Weighted cluster bounds for the spinless t–V model on a chain with four-rings and five sites per cell at n = 1/2

Spinless fermions move on an infinite one-dimensional lattice with sites A, B, C, D and E in each cell. Each cell's bonds, with the far end's cell offset in brackets, are of three types:
  α: A–B, A–D
  β: B–C, B–E, C–D, D–E
  γ: E–C(1)
Coordination numbers are 2 for A, and 3 for B, C, D and E.

  H = Σ_bonds [−t T_ij + V q_i q_j],

with T_ij = c†_i c_j + h.c. and q_i = n_i − ½. Here t = 1 and V = 1. There are n = 1/2 fermions per site, or 5/2 per cell, and e is the ground-state energy per site. How well do clusters of 2 to 14 sites bound e from below?

Bounds are rounded outwards (lower ones down, upper ones up). Unless stated otherwise, gaps and percentages come from the printed numbers.

Single bonds. First write H as a sum of two-site operators h.
  α, 2 per cell (1 = A, 2 = B): h = −T_12 + q_1 q_2. With N = 0 to 2 fermions the lowest levels are 0.25, −1.25 and 0.25.
  β, 4 per cell (1 = B, 2 = C): the same h as α.
  γ, 1 per cell (1 = E, 2 = C): the same h as α.
The minima add, so e ≥ [2 × (−1.25) + 4 × (−1.25) − 1.25]/5 = −1.7500.

Upper bounds come from trial states. Uncorrelated sites, filled at random, have energy 0. A Hartree–Fock state in a doubled cell (densities that differ by up to 0.65 on equivalent sites) gives e ≤ −0.76536. A matrix-product state of bond dimension 16 gives e ≤ −0.76769. A gap is the distance from a lower bound to −0.76769, relative to the energy 0.76769 gained over the uncorrelated sites.

Anderson's clusters. Averaging a ground state over the lattice's symmetries keeps its energy and gives equivalent terms equal means. The equivalent sites are B ~ D and C ~ E. So if a cluster operator h has the same total coefficient, for each type of term, as one cell of H, then 5e = ⟨h⟩, which is at least the lowest level λ of h over all sectors of particle number. Particle–hole symmetry makes a chemical potential unnecessary. A cluster's means refer to the lowest state of h, or to a mixture if there are several. Several clusters (I, II, …) may share h, and then their λ add. In equal sharing, each of them counts once for every symmetric copy that it has per cell. The table gives the lower bound on e when each total is shared equally, and when the shares are optimized. Sites are named by position, so B1 is site B of cell 1.
row | sites | shape | bonds | largest sector | equal weights | optimized | gap | seconds
(a) | A0 B0 C0; B0 E0 C1 | path; path | 1α 1β; 1β 1γ | 3 | −1.21690 | −1.19681 | 56% | <0.1
(b) | A0 B0 E0 C1 | path | 1α 1β 1γ | 6 | −1.19681 | −1.19681 | 56% | <0.1
(c) | A0 B0 D0 E0 C1 | 4-ring, one dangling site | 2α 2β 1γ | 10 | −0.88370 | −0.88370 | 15% | <0.1
(d) | A0 B0 C0 D0 E0 C1 | three 4-rings, one dangling site | 2α 4β 1γ | 20 | −0.82954 | −0.79579 | 3.7% | <0.1
(e) | E0 A1 B1 C1 D1 E1 C2 | three 4-rings, two dangling sites | 2α 4β 2γ | 35 | −0.78772 | −0.78772 | 2.6% | <0.1
(f) | A0 B0 D0 E0 A1 B1 C1 D1 | two 4-rings | 4α 4β 1γ | 70 | −0.85355 | −0.85355 | 11% | <0.1
(g) | A0 B0 C0 D0 E0 B1 C1 D1 | three 4-rings, three dangling sites | 2α 6β 1γ | 70 | −0.82369 | −0.78188 | 1.8% | 0.1
(h) | A0 B0 C0 D0 E0 A1 B1 C1 D1 | four 4-rings | 4α 6β 1γ | 126 | −0.82131 | −0.78080 | 1.7% | 0.2
(i) | B0 D0 E0 A1 B1 C1 D1 E1 C2 | three 4-rings, four dangling sites | 2α 6β 2γ | 126 | −0.84703 | −0.77791 | 1.3% | 0.2
(j) | A0 B0 C0 D0 E0 A1 B1 C1 D1 E1 | six 4-rings | 4α 8β 1γ | 252 | −0.81598 | −0.77318 | 0.72% | 0.2
(k) | E0 A1 B1 C1 D1 E1 A2 B2 C2 D2 E2 C3 | six 4-rings, two dangling sites | 4α 8β 3γ | 924 | −0.78476 | −0.77099 | 0.43% | 0.7
(l) | A0 B0 C0 D0 E0 A1 B1 C1 D1 E1 A2 B2 C2 D2 | seven 4-rings | 6α 10β 2γ | 3432 | −0.79888 | −0.77034 | 0.35% | 3
(m) | B0 D0 E0 A1 B1 C1 D1 E1 A2 B2 C2 D2 E2 C3 | six 4-rings, four dangling sites | 4α 10β 3γ | 3432 | −0.81331 | −0.77062 | 0.38% | 3
With equal weights (f), (g), (h), (i), (j), (l) and (m) each lose to some smaller cluster. Optimized, (g) with 8 sites beats every equal-weight row. At equal size, optimized (i) beats (h) despite having fewer bonds.

Number the sites as listed, from 1. Row (a) has bonds α 12, β 23 in I and β 12, γ 23 in II. Its optimized weights round to
  h on I = −2 T_12 − 2.67 T_23 + 2 q_1 q_2 + 2.67 q_2 q_3.
  h on II = −1.33 T_12 − T_23 + 1.33 q_1 q_2 + q_2 q_3.
With 0, 1, 2, … fermions the lowest levels are about 1.17, −3.993, −3.993, 1.17 on I; 0.58, −1.991, −1.991, 0.58 on II. The proved minima give e ≥ [−3.99268 − 1.99137]/5 = −1.19681.

Row (d) has bonds α 12 14, β 23 25 34 45, γ 56. Its optimized weights round to
  h = −2(T_12 + T_14)/2 − 1.67(T_23 + T_34)/2 − 2.33(T_25 + T_45)/2 − T_56 + 2(q_1 q_2 + q_1 q_4)/2 − 0.63(q_2 q_3 + q_3 q_4)/2 + 4.63(q_2 q_5 + q_4 q_5)/2 + q_5 q_6.
The levels are about 1.75, −2.66, −3.979, −3.979, −3.979, −2.66, 1.75. The proved minimum gives e ≥ −3.97895/5 = −0.79579.

Row (i) has bonds α 45 47, β 13 23 56 58 67 78, γ 36 89. In its certificate, h is the sum over rows of the coefficient times the average of the operators.
operators | equal share | mean at equal shares (uncertified) | optimized coefficient, rounded
T_ij on β bonds, total −4:
  T_13, T_23 | 1/3 | 0.64 | −0.36
  T_56, T_67 | 1/3 | 0.33 | −2.04
  T_58, T_78 | 1/3 | 0.26 | −1.6
T_ij on γ bonds, total −1:
  T_36 | 1/2 | 0.30 | −0.52
  T_89 | 1/2 | 0.84 | −0.48
q_i q_j on β bonds, total 4:
  q_1 q_3, q_2 q_3 | 1/3 | −0.15 | 0
  q_5 q_6, q_6 q_7 | 1/3 | −0.14 | 1.88
  q_5 q_8, q_7 q_8 | 1/3 | −0.08 | 2.12
q_i q_j on γ bonds, total 1:
  q_3 q_6 | 1/2 | −0.08 | 1.43
  q_8 q_9 | 1/2 | −0.22 | −0.43
The terms that leave no choice add −2(T_45 + T_47)/2 + 2(q_4 q_5 + q_4 q_7)/2.
The levels are about 1.75, −1.98, −3.19, −3.861, −3.890, −3.890, −3.861, −3.19, −1.98, 1.75. The proved minimum gives e ≥ −3.88955/5 = −0.77791. Equal weights let ⟨T_89⟩ exceed ⟨T_36⟩ by 0.54, and the optimum brings both to about 0.67.

Reweighting (i) gains 0.06912, or 87% of its gap at equal weights. By the unrounded bounds of separate runs, reweighting only T_ij gives 82% of that gain and only q_i q_j gives 51%.

The gap 0.01022 of (i) splits among the terms of H by the difference of their uncertified means:
term | coefficient per site | mean in the bound | in the best trial state | part of the gap
T_ij on α bonds | −0.4 | 0.46969 | 0.48210 | −0.00496
T_ij on β bonds | −0.8 | 0.34127 | 0.32449 | 0.01342
T_ij on γ bonds | −0.2 | 0.66671 | 0.63084 | 0.00717
q_i q_j on α bonds | 0.4 | −0.14852 | −0.15567 | −0.00286
q_i q_j on β bonds | 0.8 | −0.11126 | −0.11527 | −0.00321
q_i q_j on γ bonds | 0.2 | −0.17628 | −0.17305 | 0.00065
These approximate parts add up to 0.01021.

Result: −0.77034 ≤ e ≤ −0.76769, a gap of 0.35%. The lower bound comes from row (l), by a separate certificate that is not shown.